Lehmann's bounds on two ¹Σ⁺ levels of OC¹²⁺ at R = 0.3 bohr

Two electrons move in the continuum around fixed nuclei: O and C are a distance R apart, where R = 0.3. In atomic units Ĥ = h₁ + h₂ + 1/r₁₂, with h = −∇²/2 − 8/r_O − 6/r_C. Energies omit the nuclear repulsion, 48/0.3 = 160. The point group is C∞v, of whose rotations about the z axis only multiples of 45° are used to sort the states. In the sector ¹Σ⁺ (totally symmetric), the levels are E₀ ≤ E₁ ≤ …, with each multiplet counted once. Enclose the lowest few together.

Energy bounds are rounded outwards (lower ones and ρ down, upper ones up), and certified gaps are rounded up. The height above E₀ and its percentage come from the printed bounds.

The states of h below −8 are counted by the eigenvalues above 1 of its Birman–Schwinger kernel. Expanding that in 1300 Sturmians, with a bound on the rest, shows that eigenvalue number 15 is at most 0.917, so there are only 14: 6×σ + 3×π + δ. Gaussian orbitals |i⟩ approximate those, and 3×σ + 2×π more allow for correlation. Bounds on their residuals prove h ≥ Σ eᵢ|i⟩⟨i| − 8(1 − P), where P projects on all 21. These are the main ones used below, with their radius about the centre of charge, their mean inverse distance from each kind of centre (which shows where they sit) and their e:

orbital | √⟨r²⟩ | ⟨1/r_O⟩ | ⟨1/r_C⟩ | e
1σ | 0.220 | 7.35 | 4.58 | −54.274
2σ | 0.321 | 4.42 | 5.66 | −32.363
3σ | 0.638 | 2.36 | 1.95 | −17.653
4σ | 0.85 | 1.70 | 1.90 | −12.431
5σ | 0.74 | 1.77 | 1.80 | −11.620
6σ | 1.3 | 1.18 | 1.05 | −8.691

Without repulsion a configuration has its bare energy, the sum of its e. A state with an electron outside P is only known to lie above −54.274 − 8 = −62.274, a ceiling on every bound from these orbitals. Bazley's projection restores part of the repulsion: by Cauchy–Schwarz, 1/r₁₂ is at least the operator that is (Q r₁₂ Q)⁻¹ on a set Q of configurations and 0 elsewhere, so that replacement lowers every level.

Alone in Q, a configuration is lifted by 1/⟨r₁₂⟩, which is less than its true ⟨1/r₁₂⟩, while the others stay at their bare energies. The lowest few are:

sector | configuration | bare | ⟨r₁₂⟩ | bare + 1/⟨r₁₂⟩ | ⟨1/r₁₂⟩
¹Σ⁺ | (1σ)² | −54.274 − 54.274 = −108.548 | 0.2751 | −104.91 | 4.85
¹Σ⁺ | 1σ 2σ | −54.274 − 32.363 = −86.637 | 0.3070 | −83.38 | 4.53
¹Σ⁺ | 1σ 3σ | −54.274 − 17.653 = −71.927 | 0.6139 | −70.30 | 2.25
¹Σ⁺ | 1σ 4σ | −54.274 − 12.431 = −66.705 | 0.8267 | −65.50 | 1.65
¹Σ⁺ | 1σ 5σ | −54.274 − 11.620 = −65.894 | 0.7141 | −64.49 | 1.77
¹Σ⁺ | (2σ)² | −32.363 − 32.363 = −64.726 | 0.3924 | −62.18 | 3.61
¹Σ⁺ | 1σ 6σ | −54.274 − 8.691 = −62.965 | 1.214 | −62.14 | 1.14

That projection supplies a ρ ≤ Eₙ. Take the lowest n Ritz functions ψ of K correlated Gaussians, with upper bounds λ and residuals r = (Ĥ − λ)ψ. If their matrix of (Ĥ − x)(Ĥ − ρ) has k negative eigenvalues, then at least k levels lie between x and ρ, so Eₙ₋ₖ > x. That is Lehmann's bound. Even with half its kinetic energy, h is certified to stay above −87. So with T the electrons' kinetic energy and any s > 0, Ĥ + c ≥ (T + s)/2 for c = 174 + s/2. Dividing the product by Ĥ + c gives a weighted bound, in which (ρ + c)μ takes the place of ‖r‖² when x is near λ, for a certified μ ≥ 2⟨r|(T + s)⁻¹|r⟩. For comparison, "one by one" estimates the gap from applying that to single functions from the top down, each taking as its ρ the better of the result for the level above and Bazley's bound on it.

¹Σ⁺ has 9·10/2 (σ⊗σ) + 5·6/2 (π⊗π) + 1·2/2 (δ⊗δ) = 61 configurations. With Q made from the lowest orbitals:

orbitals | size of Q | E₀ ≥ | E₁ ≥ | E₂ ≥
1 | 1 | −104.913 | −86.637 | −71.927
2 | 3 | −104.774 | −83.308 | −71.927
4 | 4 | −104.748 | −83.307 | −71.927
5 | 7 | −104.658 | −83.300 | −70.218
7 | 16 | −104.635 | −83.171 | −70.201
14 | 28 | −104.601 | −83.161 | −70.126
17 | 39 | −104.539 | −82.853 | −70.106
21 | 61 | −104.199 | −82.636 | −69.873

Take n = 2, ρ = −69.88, s = 50 and c = 199. In brackets is each Ritz value's gap to its weighted lower bound, with both rounded outwards:

K | λ₀ | λ₁ | seconds
8 | −103.180 (5.227) | −81.252 (17.178) | 0.2
16 | −103.707 (1.040) | −82.031 (4.202) | 0.4
32 | −103.801 (0.226) | −82.195 (0.959) | 0.9
64 | −103.820 (0.028) | −82.232 (0.103) | 2.4
128 | −103.8232 (0.0023) | −82.2356 (0.0085) | 6.7
256 | −103.82345 (0.00022) | −82.23595 (0.00096) | 24

At K = 256, the certified gaps compare with the estimates from the matrix's diagonal alone:

level | ‖r‖²/(ρ − λ) | unweighted gap | μ(ρ + c)/(ρ − λ) | weighted gap | one by one
E₀ | 27.0/33.94345 ≈ 0.80 | 0.80 | 5.60×10⁻⁵·129.12/33.94345 ≈ 0.00021 | 0.00022 | 0.00030
E₁ | 26.0/12.35595 ≈ 2.1 | 2.2 | 9.15×10⁻⁵·129.12/12.35595 ≈ 0.00096 | 0.00096 | 0.00096

level | leading configurations (uncertified) | best enclosure | height above E₀
E₀ | (1σ)² over 99% | [−103.82367, −103.82345] | —
E₁ | 1σ 2σ over 99% | [−82.23691, −82.23595] | [21.58654, 21.58772] (±0.0027%)